Random isotopes in a harmonic two-sublattice square lattice: the zero-point energy

Atoms of mass 1 on the infinite two-sublattice square lattice (A and B sites alternate as on a chessboard) have one displacement x each. An A site (1/2 of all) has 4 neighbours, and a B site has 4 neighbours. A bond costs ½K(x_i − x_j)², with K = 1. Independently, with probability 1/5, each A atom has its mass multiplied by 1/4.
Bound the quantum ground-state energy per atom, e, with ħ = 1.

Bounds and ranges, including those in percent, are rounded outwards (lower ends down, upper ends up). Gaps and other percentages come from the printed bounds.

Let ξ = 1 or 4 be the factor on an A atom's inverse mass, so that ξ_k = ⟨ξᵏ⟩ = 1.6, 4, 13.6, 52. With D the force-constant matrix in mass-weighted coordinates, e = ½ tr √D per atom. This is 0.9580678 to 0.9580979 if every ξ = 1, and 1.4445092 to 1.4445483 if every ξ = 4. It is jointly concave in the ξ's and, as a trace norm, jointly convex in their square roots. By Jensen's inequality, the uniform crystal with ξ = 1.6 gives e ≤ 1.085697, and that with ξ = 1.44 = ⟨√ξ⟩² gives e ≥ 1.054281. With Φ the force constants, D has the spectrum of D′ = √Φ M⁻¹ √Φ, which is linear in the ξ's. Raising one ξ lowers D′^(−1/2), and with it the slope of e in any other, so e is also concave in the probability. Two pure domains thus give e ≥ 4/5 × 0.9580678 + 1/5 × 1.4445092 ≥ 1.055356.

At most μ₀ = 1 mode per atom can have ω > 0. The moments μ_k = tr Dᵏ per atom are sums over closed walks on the atoms. Staying has the weight 4/m on A and 4/m on B, and stepping along a bond −K/m. Using one A atom j times brings a factor ξ_j:
μ₁ = 2 + 2ξ₁ = 5.2
μ₂ = 8 + 4ξ₁ + 8ξ₂ = 46.4
μ₃ = 32 + 24ξ₁ + 24ξ₂ + 32ξ₃ = 601.6
μ₄ = 128 + 128ξ₁ + 144ξ₂ + 20ξ₁² + 128ξ₃ + 128ξ₄ = 9356.8

Now 2e sums ω over the modes, and μ_k sums ω²ᵏ. By Hölder's inequality, e ≤ ½√(μ₀μ₁) ≤ 1.1402 and e ≥ ½√(μ₁³/μ₂) ≥ 0.8703. Polynomials that are nonnegative for ω ≥ 0 and have no odd power beyond ω, summed over the modes, do better:
(ω − 2)²(ω − 4)²(ω² + 12ω + 44) = ω⁶ − 48ω⁴ + 1200ω² − 3456ω + 2816 ≥ 0, so 6912e ≤ 2816μ₀ + 1200μ₁ − 48μ₂ + μ₃, or e ≤ 1.0750.
ω(ω − 2)²(ω − 4)²(11ω³ + 132ω² + 556ω + 864) = 11ω⁸ − 456ω⁶ + 6576ω⁴ − 47360ω² + 55296ω ≥ 0, so 110592e ≥ 47360μ₁ − 6576μ₂ + 456μ₃ − 11μ₄, or e ≥ 1.0177.

Such polynomials with n double roots need the moments up to μ_2n, and the best roots are Gauss nodes. The moments are exact, from an expansion in the fluctuations of ξ with the listed number of terms.
n | μ_2n/μ_(2n−1) | terms | e ≥ | e ≤ | gap/upper bound | seconds from n − 1 to n
2 | 15.6 | 51 | 1.020 | 1.074 | 5.0% | 0.002
3 | 17.1 | 183 | 1.0417 | 1.0606 | 1.8% | 0.003
4 | 17.3 | 578 | 1.0469 | 1.0584 | 1.1% | 0.008
5 | 17.4 | 1780 | 1.0514 | 1.0569 | 0.52% | 0.01
6 | 17.4 | 5093 | 1.0525 | 1.0563 | 0.36% | 0.02
8 | 17.5 | 41634 | 1.05423 | 1.05583 | 0.15% | 0.2
10 | 17.6 | 324863 | 1.05477 | 1.05566 | 0.084% | 2
12 | 17.6 | 2482093 | 1.055024 | 1.055579 | 0.053% | 14
The moments haven't caught up with the lower bound from uniform crystals, and 1.055356 ≤ e ≤ 1.055579.

The random mixture lies at most 0.022% above two pure domains. At other probabilities, with n = 11 or the domains for the lower bound:
probability | μ₁ | μ₂ | e ≥ | e ≤ | excess over domains
0.1 | 4.6 | 33.2 | 1.006711 (domains) | 1.006927 | at most 0.022%
0.25 | 5.5 | 53 | 1.079678 (domains) | 1.079941 | at most 0.025%
0.5 | 7 | 86 | 1.201288 (domains) | 1.201581 | at most 0.025%
0.75 | 8.5 | 119 | 1.322898 (domains) | 1.323142 | at most 0.019%
0.9 | 9.4 | 138.8 | 1.395865 (domains) | 1.396051 | at most 0.014%